Seven quantum particles joined as a network of 9 bonds: bounds from springs

Seven distinguishable particles of mass 1 move in the two-dimensional continuum at zero total momentum. They are bonded along 12, 15, 23, 25, 34, 36, 47, 56, 67, and H = Σpᵢ²/2mᵢ + Σ_bonds v(r), with ħ = 1. Bound the ground-state energy E for v = −1/r and v = r⁶.

Bounds are rounded outwards (lower ones down, upper ones up), and the constants in their formulas in the safe direction. Percentages come from the printed numbers.

If the kinetic energy is at least Σap², with each p conjugate to its bond, then E is at least the sum of the lowest levels e(a) of ap² + v. The naive split divides each particle's 1/2m equally among its bonds. Any springs kr²/2 on the bonds give a split that wastes nothing: if their ground state has ⟨r²⟩ = D on a bond, then a = kD²/2 and p = Σₗ⟨rₗ·r⟩pₗ/⟨r²⟩ (optimized Hall–Post). In the tables D, a and e are rounded down in turn, and sums count each bond of a row. For k = 1 the normal modes' z = ω² solve (z³ − 7z² + 14z − 7)(z³ − 11z² + 38z − 41) = 0, and are 0.753, 2.20, 2.45, 3.55, 3.80, 5.25, so Σω = ΣD ≈ 10.04.
bonds | naive a | D | a
12, 15 | 1/4 + 1/6 = 5/12 | 1.10583 | 0.61142
23, 56 | 1/6 + 1/6 = 1/3 | 1.11293 | 0.61930
25 | 1/6 + 1/6 = 1/3 | 1.02622 | 0.52656
34, 67 | 1/6 + 1/4 = 5/12 | 1.15977 | 0.67253
36 | 1/6 + 1/6 = 1/3 | 1.05952 | 0.56129
47 | 1/4 + 1/4 = 1/2 | 1.19712 | 0.71654

For v = −1/r, scaling gives e(a) = −1/a. The best springs obey k ∝ 1/D^(3/2), solved by iteration (0.06 s) and rounded.
bond | naive e | e at k = 1 | tuned k | D | a | e
12 (×2) | −2.400 | −1.636 | 0.85 | 1.1890 | 0.6008 | −1.665
23 (×2) | −3.000 | −1.615 | 0.81 | 1.2287 | 0.6114 | −1.636
25 | −3.000 | −1.900 | 1 | 1.0691 | 0.5714 | −1.751
34 (×2) | −2.400 | −1.487 | 0.65 | 1.4248 | 0.6597 | −1.516
36 | −3.000 | −1.782 | 0.86 | 1.1790 | 0.5977 | −1.674
47 | −2.000 | −1.396 | 0.58 | 1.5360 | 0.6841 | −1.462
Summing over bonds gives E ≥ −23.600 (naive), −14.554 (k = 1) and −14.521 (tuned k). Parabolas α + 0.674 kr²/2 that touch v lie above it, so envelope theory gives Σα + Σω ≤ −10.884 + 8.839 × √0.674, and E ≤ −3.627. A Gaussian with variances sD has ⟨H⟩ ≤ 2.2096/s − 10.037/√s, so E ≤ −11.398 at s = 0.194. Write it as exp(−ρ²/4s). Any function of this hyperradius ρ sees at most −0.73654∇² − 32.541/ρ in 12 dimensions, the operator that reproduces those terms, so E ≤ −11.881.
Thus −14.521 ≤ E ≤ −11.881. Relative to the best upper bound, the three splits fall short by 99%, 22% and 22%, and the envelope misses by 69%. Tuning the springs closes 1% of the gap left at k = 1.

For v = r⁶, scaling gives e(a) ≥ 2.60938 a^(3/4). The best springs obey k ∝ D², solved by iteration (0.05 s) and rounded.
bond | naive e | e at k = 1 | tuned k | D | a | e
12 (×2) | 1.353 | 1.8042 | 0.92 | 1.15991 | 0.61887 | 1.8206
23 (×2) | 1.144 | 1.8216 | 0.93 | 1.16190 | 0.62775 | 1.8402
25 | 1.144 | 1.6129 | 0.83 | 1.09844 | 0.50072 | 1.5532
34 (×2) | 1.353 | 1.9378 | 0.97 | 1.18239 | 0.67805 | 1.9497
36 | 1.144 | 1.6921 | 0.86 | 1.11898 | 0.53840 | 1.6400
47 | 1.551 | 2.0322 | 1 | 1.20502 | 0.72603 | 2.0523
Summing over bonds gives E ≥ 11.539 (naive), 16.4644 (k = 1) and 16.4665 (tuned k). Parabolas α + 2.95 kr²/2 that touch v lie below it, so envelope theory gives Σα + Σω ≥ −5.532 + 9.668 × √2.95, and E ≥ 11.073. A Gaussian with variances sD has ⟨H⟩ ≤ 2.4171/s + 673.96 s³, so E ≤ 17.332 at s = 0.186. Functions of its hyperradius see at most −0.80570∇² + 0.25073 ρ⁶ in 12 dimensions, so E ≤ 17.040.
Thus 16.4665 ≤ E ≤ 17.040. Relative to the best upper bound, the three splits fall short by 32%, 3.4% and 3.4%, and the envelope misses by 35%. Tuning the springs closes under 1% of the gap left at k = 1.